Lowest energy at 1 flux quantum per cell in an oblique lattice with plane group p1

A spinless charge in the infinite plane has H = (−i∇ − A)² + V, with

V = −0.05 C₁ + 0.05 C₂ + 0.05 C₃
C₁ = sin x
C₂ = cos y
C₃ = cos(x + y)

The coordinates are the phases bᵢ·r of the cell's reciprocal basis, so ∇² = ∂x² + 0.5∂x∂y + 1.25∂y², with energies in units of ħ²b₁²/2m. Reciprocal vectors G = (h, j) have integer entries, and |G|² = h² + 0.5hj + 1.25j². Lengths are in units of 1/b₁. The field B = curl A is uniform, and B times the cell's area is 2π × 1. Bound the bottom E₀ of the spectrum.

Bounds are rounded outwards (lower ones down, upper ones up) unless marked ≈, and the factors exp(−X/2) and √(1 − exp(−X)) below are rounded up. Percentages come from the printed numbers.

The cell's area is 4π²/√1.1875, so B ≈ 0.17343508, and without V the Landau levels are (2n + 1)B. Term by term V ≥ −(0.05×1 + 0.05×1 + 0.05×1) = −0.15, and subdividing the cell proves V ≥ v = −0.13. Hence E₀ ≥ B + v ≥ 0.0434. By the diamagnetic inequality, E₀ is also at least its value with no field, which plane waves put above −0.0028. To mix the two, let K = (−i∇ − A)² ≥ B and write H = 0.9K + (0.1K + V). The bracket is at least the bottom of −0.1∇² + V, which plane waves put above −0.0261. So E₀ ≥ 0.9B − 0.0261 ≥ 0.1299, better than either.

Let P project on the lowest Landau level. It turns a wave exp(iG·r) into exp(−X/2) times a unitary, with X = |G|²/2B. These are the waves of V and V²:

wave | G² | sum of coefficients' sizes ≤ | X | exp(−X/2) ≤
C₁ | 1 | 1 | 2.88 | 0.237
C₂ | 1.25 | 1 | 3.604 | 0.165
C₃ | 2.75 | 1 | 7.93 | 0.019
C₄ = cos x | 1 | 1 | 2.88 | 0.237
C₅ = sin y | 1.25 | 1 | 3.604 | 0.165
C₆ = sin(x − y) | 1.75 | 1 | 5.05 | 0.081
C₇ = sin(x + y) | 2.75 | 1 | 7.93 | 0.019
C₈ = cos 2x | 4 | 1 | 11.5 | 0.004
C₉ = cos 2y | 5 | 1 | 14.4 | 0.001
C₁₀ = sin(2x + y) | 6.25 | 1 | 18.0 | 0.001
C₁₁ = cos(x + 2y) | 7 | 1 | 20.2 | 0.001
C₁₂ = cos(2x + 2y) | 11 | 1 | 31.7 | 0.001

So ‖PVP‖ ≤ 0.05×0.237 + 0.05×0.165 + 0.05×0.019 = 0.02105. Each wave leaks out of the level with amplitude √(1 − exp(−X)), so the squared coupling to higher levels is at most (0.05×0.972 + 0.05×0.987 + 0.05×1)² ≤ 0.02189. It's also at most ‖PV²P‖, and
V² = 0.00375 + 0.0025 C₄ + 0.0025 C₅ − 0.0025 C₆ − 0.0025 C₇ − 0.00125 C₈ + 0.00125 C₉ − 0.0025 C₁₀ + 0.0025 C₁₁ + 0.00125 C₁₂
makes that at most 0.00375 + 0.0025×0.237 + 0.0025×0.165 + 0.0025×0.081 + 0.0025×0.019 + 0.00125×0.004 + 0.00125×0.001 + 0.0025×0.001 + 0.0025×0.001 + 0.00125×0.001 ≤ 0.00502. The two blocks of H are at least B − 0.02105 ≥ 0.15238 and 3B + v ≥ 0.39030. The 2×2 matrix with that diagonal and squared coupling 0.00502 gives E₀ ≥ 0.1328, the best so far. From above, the level's Gaussian state damps each wave by exp(−X). Centred at (1/2, 1)π, where C₁ ≈ 1.00, C₂ ≈ −1.00 and C₃ ≈ 0, it gives E₀ ≤ 0.1693.

The unitaries for (1, 0) and (0, 1) commute up to exp(±2πi × 1), so they reduce to plain phases exp(iθ₁) and exp(iθ₂). Now let P keep N levels. At each θ, Ritz's method gives an upper bound. Any E < (2N + 1)B + v is a lower one if no eigenvalue falls below it on subtracting [PV²P − (PVP)²]/[(2N + 1)B + v − E] (Schur). The best state's energy is stationary in θ, so a grid of half-spacing δ misses it by at most ½Σ|V(G)|(|h| + |j|)²δ² ≈ 0.150δ², an allowance that the lower bounds include.

N | (2N + 1)B + v | E₀ ≥ | E₀ ≤ | width/(B − E₀) | allowance for θ | time
1 | 0.39 | 0.1406 | 0.1533 | 58% | 5.6×10⁻⁵ | 0.4 s
2 | 0.74 | 0.1480 | 0.1533 | 24% | 5.6×10⁻⁵ | 0.4 s
4 | 1.43 | 0.1507 | 0.1530 | 10% | 5.6×10⁻⁵ | 0.4 s
8 | 2.82 | 0.15138 | 0.15165 | 1.2% | 6.3×10⁻⁶ | 0.5 s
32 | 11.14 | 0.1514430 | 0.1514494 | 0.029% | 6.3×10⁻⁶ | 1.1 s

So 0.1514430 ≤ E₀ ≤ 0.1514494, and the lattice lowers the energy by between 0.0219856 and 0.0219921. The lowest level's upper bound alone finds 92% of the proved 0.0219856. At other fields:

flux quanta | B | E₀ | B − E₀
0 | 0 | [−0.0028, −0.0027] | [0.0027, 0.0028]
1 | 0.17343508 | [0.1514430, 0.1514494] | [0.0219856, 0.0219921]
2 | 0.34687 | [0.3134, 0.3135] | [0.0333, 0.0335]